3-state Potts model on the pyrochlore lattice, with J₁, J₂ and J₃′

The infinite pyrochlore lattice has sites (0,0,0), (1,1,0), (1,0,1), (0,1,1), repeated with periods (2,2,0), (2,0,2) and (0,2,2), with metric R² = x² + y² + z². Each site has one of 3 colours s, and H = Σ J δ(sᵢ, sⱼ), counting each pair once, with couplings labelled by symmetry class.

class | R² | example | pairs per site
1 | 2 | (0,0,0) to (1,1,0) | 3
2 | 6 | (0,0,0) to (2,−1,1) | 6
3′ | 8 | (0,0,0) to (2,2,0), a site at its midpoint | 3

Bound the ground-state energy per site, E₀, for (J₁, J₂, J₃′) = (5, −2, −1), (5, 2, 1), (3, 1, −1), (3, −1, 3) and (−5, 3, 2).

With spatial averages P = ⟨δ(sᵢ, sⱼ)⟩, the energy per site is E = 3J₁P₁ + 6J₂P₂ + 3J₃′P₃′. An inequality that holds in every state of a small cluster can be averaged over all the cluster's symmetry images. That makes it a linear constraint on these moments in any configuration, periodic or not. Below, a, b, c, … are the values on a cluster's sites, in order, and brackets give the classes of their pairs. Each step adds a constraint that the last optimum violates, and minimizes E again. The steps were picked from a wider search, with the final certificate known.

For (5, −2, −1), E = 15P₁ − 12P₂ − 3P₃′. Term by term, E ≥ −15 at the moments (P₁, P₂, P₃′) = (0, 1, 1).
On the triangle a (0,0,0), b (1,1,0), c (2,−1,1) [ab in class 1; ac, bc in 2], weights 1, 1, −1 give ⟨Σ N²⟩ = 3 + 2P₁ − 4P₂ ≥ 1, or L₁ = 1 + P₁ − 2P₂ ≥ 0. Here N is the total weight of the sites of one colour, and 3 integers with a given sum have the least Σ N² when as equal as possible. It was −1 at the last optimum; now linear programming gives E ≥ −9 at (0, 1/2, 1).
On the right triangle a (0,0,0), b (2,2,0), c (1,0,1) [ac in 1; bc in 2; ab in 3′], weights 1, −1, 1 give ⟨Σ N²⟩ = 3 + 2P₁ − 2P₂ − 2P₃′ ≥ 1, or L₂ = 1 + P₁ − P₂ − P₃′ ≥ 0. It was −1/2; now E ≥ −15/2 at (0, 1/2, 1/2).
On the tetrahedron a (0,0,0), b (2,2,0), c (1,0,1), d (0,1,1) [ac, ad, cd in 1; bc, bd in 2; ab in 3′], weights 1, −1, 1, 1 give ⟨Σ N²⟩ = 4 + 6P₁ − 4P₂ − 2P₃′ ≥ 1+1, or L₃ = 1 + 3P₁ − 2P₂ − P₃′ ≥ 0. It was −1/2; now E ≥ −6 at (0, 1/2, 0).
On the regular tetrahedron a (0,0,0), b (1,1,0), c (1,0,1), d (0,1,1) [all pairs in class 1], unit weights give ⟨Σ N²⟩ = 4 + 12P₁ ≥ 4+1+1, or L₄ = −1 + 6P₁ ≥ 0. It was −1; now E ≥ −11/2 at (1/6, 7/12, 1/3).
On a (2,1,−1), b (0,0,0), c (2,2,0), d (1,0,1), e (0,1,1) [ac, bd, be, de in 1; ab, ad, cd, ce in 2; ae, bc in 3′], weights −1, 1, −1, 1, 1 give ⟨Σ N²⟩ = 5 + 8P₁ − 8P₂ − 4P₃′ ≥ 1, or L₅ = 1 + 2P₁ − 2P₂ − P₃′ ≥ 0. It was −1/6; now E ≥ −5 at (1/6, 7/12, 1/6).
The certificate is E + 5 = 3L₁ + L₄ + 3L₅, in which no term is negative. From above, a search of periodic cells suggests colour 1 at (0,0,0), (3,2,1), (1,3,2), (2,1,3); colour 2 at (3,3,0), (0,1,1), (2,0,2), (1,2,3); otherwise colour 3, with periods (4,0,0), (0,4,0), (0,0,4) (16-site cell). Per cell 8 of 48, 56 of 96 and 8 of 48 pairs are alike, which matches the optimum, so E₀ = −5.
Relative to the ordering energy (a uniformly random configuration’s energy minus this one’s), 5, the gap went 200%, 80%, 50%, 20%, 10%, 0, and dropping one constraint reopens it to 10% (L₁), 20% (L₄) or 10% (L₅). For general couplings the multipliers are 3J₃′ − 3J₂ on L₁, (J₁ + J₂ + J₃′)/2 on L₄ and −3J₃′ on L₅. Varying J₂ alone, the proof holds for −4 ≤ J₂ ≤ −1. Below −4 the structure is beaten by colour 1 everywhere, with moments (1, 1, 1). Above −1 it is beaten by colour 1 at (0,1,1); colour 2 at (1,0,1); otherwise colour 3, with periods (2,2,0), (2,0,2), (0,2,2) (4-site cell), with moments (1/6, 1/6, 1).

For (5, 2, 1), E = 15P₁ + 12P₂ + 3P₃′. With L₁ to L₅, E ≥ 5/2 at (1/6, 0, 0).
On the tetrahedron a (−1,−1,0), b (0,0,0), c (1,0,1), d (0,1,1) [ab, bc, bd, cd in 1; ac, ad in 2], unit weights give ⟨Σ N²⟩ = 4 + 8P₁ + 4P₂ ≥ 4+1+1, or L₆ = −1 + 4P₁ + 2P₂ ≥ 0. It was −1/3; now E ≥ 15/4 at (1/4, 0, 0).
On the tetrahedron a (2,1,−1), b (0,0,0), c (2,2,0), d (1,0,1) [ac, bd in 1; ab, ad, cd in 2; bc in 3′], unit weights give ⟨Σ N²⟩ = 4 + 4P₁ + 6P₂ + 2P₃′ ≥ 4+1+1, or L₇ = −1 + 2P₁ + 3P₂ + P₃′ ≥ 0. It was −1/2; now E ≥ 5 at (1/6, 1/6, 1/6).
On the sites of L₅, unit weights give ⟨Σ N²⟩ = 5 + 8P₁ + 8P₂ + 4P₃′ ≥ 4+4+1, or L₈ = −1 + 2P₁ + 2P₂ + P₃′ ≥ 0. It was −1/6; now E ≥ 21/4 at (1/4, 0, 1/2).
On a (2,1,−1), b (1,2,−1), c (0,0,0), d (1,1,0), e (2,2,0), f (1,0,1), g (0,1,1) [ab, ad, ae, bd, be, cd, cf, cg, de, df, dg, fg in 1; ac, af, bc, bg, ef, eg in 2; ag, bf, ce in 3′], unit weights give ⟨Σ N²⟩ = 7 + 24P₁ + 12P₂ + 6P₃′ ≥ 9+4+4, or L₉ = −5 + 12P₁ + 6P₂ + 3P₃′ ≥ 0. It was −1/2; now E ≥ 23/4 at (1/4, 0, 2/3).
On (3,0,−1), (0,0,0), (2,2,0) [ac in 2; bc in 3′; ab in a further class 4, with R² = 10], weights 1, −1, 1 give ⟨Σ N²⟩ = 3 + 2P₂ − 2P₃′ − 2P₄ ≥ 1, or 1 + P₂ − P₃′ − P₄ ≥ 0. On the tetrahedron a (2,1,−1), b (3,−1,0), c (0,0,0), d (1,0,1) [cd in 1; ab, ac, ad, bd in 2; bc in 4], unit weights give ⟨Σ N²⟩ = 4 + 2P₁ + 8P₂ + 2P₄ ≥ 4+1+1, or −1 + P₁ + 4P₂ + P₄ ≥ 0. Adding these two cancels P₄ and leaves L₁₀ = P₁ + 5P₂ − P₃′ ≥ 0. It was −5/12; now E ≥ 6 at (1/3, 0, 1/3).
The certificate is E − 6 = (6/5)L₉ + (3/5)L₁₀ + (9/5)P₂. Take colour 1 where z ≡ 0 mod 3; colour 2 for 2; otherwise colour 3 (12-site cell). Per cell 12 of 36, 0 of 72 and 12 of 36 pairs are alike, which matches the optimum, so E₀ = 6.
Relative to the ordering energy, 10 − 6 = 4, the gap went 88%, 56%, 25%, 19%, 6.3%, 0, and dropping one constraint reopens it to 17% (L₉) or 6.3% (L₁₀). The simpler choice of colour 1 at (0,0,0), (0,4,0); colour 2 at (1,1,0), (1,0,1), (1,4,1); otherwise colour 3, with periods (2,0,2), (0,2,2), (2,2,−4) (8-site cell) has moments (1/6, 1/6, 3/4), so the certificate's nonzero terms are L₉ = 1/4, L₁₀ = 1/4 and P₂ = 1/6, and it lies (6/5)·(1/4) + (3/5)·(1/4) + (9/5)·(1/6) = 3/4 above the lower bound.

For (3, 1, −1), E = 9P₁ + 6P₂ − 3P₃′. With L₁ to L₁₀, E ≥ −1/2 at (1/6, 1/6, 1).
The certificate is E + 1/2 = (13/10)L₄ + (6/5)L₁₀ + (9/5)(1 − P₃′). Take colour 1 at (0,1,1); colour 2 at (1,0,1); otherwise colour 3, with periods (2,2,0), (2,0,2), (0,2,2) (4-site cell). Per cell 2 of 12, 4 of 24 and 12 of 12 pairs are alike, which matches the optimum, so E₀ = −1/2.
Relative to the ordering energy, 4 + 1/2 = 9/2, dropping one constraint reopens the gap to 5.6% (L₁₀). Dropping just L₄ costs nothing. As P₂ = 1/6 − (1/30)L₄ + (1/5)L₁₀ − (1/5)(1 − P₃′), any configuration within ε of E₀ has 1/6 − (1/9)ε ≤ P₂ ≤ 1/6 + (1/6)ε.

For (3, −1, 3), E = 9P₁ − 6P₂ + 9P₃′. With L₁ to L₁₀, E ≥ −2 at (1/6, 7/12, 0).
On a (2,1,−1), b (0,0,0), c (1,1,0), d (2,2,0), e (2,−1,1), f (1,0,1), g (2,0,2), k (4,2,2), with [ab] for δ(a, b), add these lines, whose means follow the arrows:
  2([ad] + [eg]) + [bc] + [bf] + [cd] + [fg] → 8P₁
  −([ab] + [be]) − 2([af] + [ce] + [cg] + [df]) → −10P₂
  3([dk] + [gk]) + [bd] + [bg] → 8P₃′
  [ak] + [ek] − ([ck] + [fk]) → 0, in a further class 5, with R² = 14
Over 3⁸ states the least sum is −4, so L₁₁ = 2 + 4P₁ − 5P₂ + 4P₃′ ≥ 0. It was −1/4; now E ≥ −17/10 at (1/6, 8/15, 0).
The certificate is E + 17/10 = (7/10)L₄ + (6/5)L₁₁ + (21/5)P₃′. Take colour 1 at (0,2,−2), (1,3,−2), (1,−2,−1), (0,0,0), (1,5,0), (1,0,1), (0,5,1), (0,−2,2), (3,1,2), (1,2,3), (0,3,3), (0,1,5); colour 2 at (1,−1,−2), (0,3,−1), (1,1,0), (2,2,0), (0,1,1), (3,2,1), (2,0,2), (1,3,2), (1,−2,3), (0,−1,3), (0,4,4), (1,0,5); otherwise colour 3, with periods (4,0,0), (2,6,0), (2,0,6) (36-site cell). Per cell 24 of 108, 120 of 216 and 0 of 108 pairs are alike, and the moments are (2/9, 5/9, 0), so −17/10 ≤ E₀ ≤ −4/3. The gap, (7/10)·(1/3) + (6/5)·(1/9) = 11/30, comes from L₄ = 1/3 and L₁₁ = 1/9. The search did not close it.
Relative to the ordering energy, 4 + 4/3 = 16/3, the gap went 13%, 6.9%, and dropping one constraint widens it to 7.8% (L₄) or 13% (L₁₁). The simpler choice of colour 1 at (0,0,0), (4,0,0), (5,1,0), (3,2,1), (1,3,2), (3,0,3), (0,3,3), (0,1,5); colour 2 at (1,1,0), (1,0,1), (2,3,1), (3,1,2), (0,2,2), (2,1,3), (1,2,3), (0,0,4); otherwise colour 3, with periods (4,2,−2), (4,−2,2), (2,4,2) (24-site cell) has moments (7/36, 35/72, 1/36), so the certificate's nonzero terms are L₄ = 1/6, L₁₁ = 11/24 and P₃′ = 1/36, and it lies (7/10)·(1/6) + (6/5)·(11/24) + (21/5)·(1/36) = 47/60 above the lower bound.

For (−5, 3, 2), E = −15P₁ + 18P₂ + 6P₃′. With L₁ to L₁₁, E ≥ −15 at (1, 0, 0).
On (−1,−1,0), (0,0,0), (1,0,1) [ab, bc in 1; ac in 2], weights 1, −1, 1 give ⟨Σ N²⟩ = 3 − 4P₁ + 2P₂ ≥ 1, or L₁₂ = 1 − 2P₁ + P₂ ≥ 0. It was −1; now E ≥ −15/2 at (1/2, 0, 0).
On a (4,0,0), b (1,1,0), c (2,2,0), d (1,0,1), e (3,1,2) [bc, bd in 1; ae, cd, ce, de in 2; ac, be in a further class 3, with R² = 8; ab, ad in 4], weights 1, −1, 2, 1, 2 give ⟨Σ N²⟩ = 11 − 6P₁ + 20P₂ ≥ 4+4+1, or L₁₃ = 1 − 3P₁ + 10P₂ ≥ 0. It was −1/2; now E ≥ −117/17 at (9/17, 1/17, 0).
On (0,0,0), (1,1,0), (2,2,0) [ab, bc in 1; ac in 3′], weights 1, −1, 1 give ⟨Σ N²⟩ = 3 − 4P₁ + 2P₃′ ≥ 1, or L₁₄ = 1 − 2P₁ + P₃′ ≥ 0. It was −1/17; now E ≥ −33/5 at (1/2, 1/20, 0).
On the sites of L₉, weights 1, 1, 1, −2, 1, 1, 1 give ⟨Σ N²⟩ = 10 − 12P₁ + 12P₂ + 6P₃′ ≥ 4+1+1, or L₁₅ = 2 − 6P₁ + 6P₂ + 3P₃′ ≥ 0. It was −7/10; now E ≥ −89/17 at (9/17, 1/17, 14/51).
On the tetrahedron a (4,0,0), b (2,2,0), c (1,0,1), d (3,1,2) [ad, bc, bd, cd in 2; ab in 3; ac in 4], unit weights give ⟨Σ N²⟩ = 4 + 8P₂ + 2P₃ + 2P₄ ≥ 4+1+1, or −1 + 4P₂ + P₃ + P₄ ≥ 0. On a (0,0,0), b (1,1,0), c (2,2,0), d (2,−1,1), e (1,0,1) [ab, ae, bc, be, de in 1; ad, bd, ce in 2; ac in 3′; cd in 4], weights 1, 1, −1, 1, −1 give ⟨Σ N²⟩ = 5 − 6P₁ + 6P₂ − 2P₃′ − 2P₄ ≥ 1, or 2 − 3P₁ + 3P₂ − P₃′ − P₄ ≥ 0. On a (1,1,0), b (2,2,0), c (1,0,1), d (0,1,1), e (3,2,1), f (3,1,2), g (1,3,2) [ab, ac, ad, be, cd, ef in 1; ae, bc, bd, bf, bg, cf, dg, eg in 2; af, ag, ce, fg in 3; cg, de, df in 4], weights −1, 2, 1, 1, −1, 1, 1 give ⟨Σ N²⟩ = 10 − 12P₁ + 20P₂ − 4P₃ + 2P₄ ≥ 4+1+1, or 2 − 6P₁ + 10P₂ − 2P₃ + P₄ ≥ 0. Adding these three with weights 2, 3 and 1 cancels P₃ and P₄ and leaves 6 − 15P₁ + 27P₂ − 3P₃′ ≥ 0, or L₁₆ = 2 − 5P₁ + 9P₂ − P₃′ ≥ 0. It was −20/51; now E ≥ −189/37 at (47/111, 1/37, 14/111).
On the sites of L₉, weights 1, 1, 1, −1, 1, 1, 1 give ⟨Σ N²⟩ = 7 + 12P₂ + 6P₃′ ≥ 4+4+1, or L₁₇ = −1 + 6P₂ + 3P₃′ ≥ 0. It was −17/37; now E ≥ −111/22 at (1/2, 5/66, 2/11).
The certificate is E + 111/22 = (45/22)L₁₅ + (6/11)L₁₆ + (3/22)L₁₇. Take colour 1 at (0,0,0), (1,0,1), (1,3,2), (0,1,5); colour 2 at (0,1,1), (0,2,2), (1,2,3), (1,1,4); otherwise colour 3, with periods (2,0,2), (0,4,0), (−2,2,4) (12-site cell). Per cell 21 of 36, 12 of 72 and 6 of 36 pairs are alike, and the moments are (7/12, 1/6, 1/6), so −111/22 ≤ E₀ ≤ −19/4. The gap, (6/11)·(5/12) + (3/22)·(1/2) = 13/44, comes from L₁₆ = 5/12 and L₁₇ = 1/2. The search did not close it.
Relative to the ordering energy, 3 + 19/4 = 31/4, the gap went 132%, 35%, 28%, 24%, 6.3%, 4.6%, 3.8%, and dropping one constraint widens it to 12% (L₁₅), 6.3% (L₁₆) or 4.6% (L₁₇). The simpler choice of colour 1 where x + y − z ≡ 2, 6 mod 8; colour 2 for 0; otherwise colour 3 (8-site cell) has moments (1/2, 1/4, 3/4), so the certificate's nonzero terms are L₁₅ = 11/4, L₁₆ = 1 and L₁₇ = 11/4, and it lies (45/22)·(11/4) + (6/11)·1 + (3/22)·(11/4) = 72/11 above the lower bound.

The searches whose results were kept took 2 s.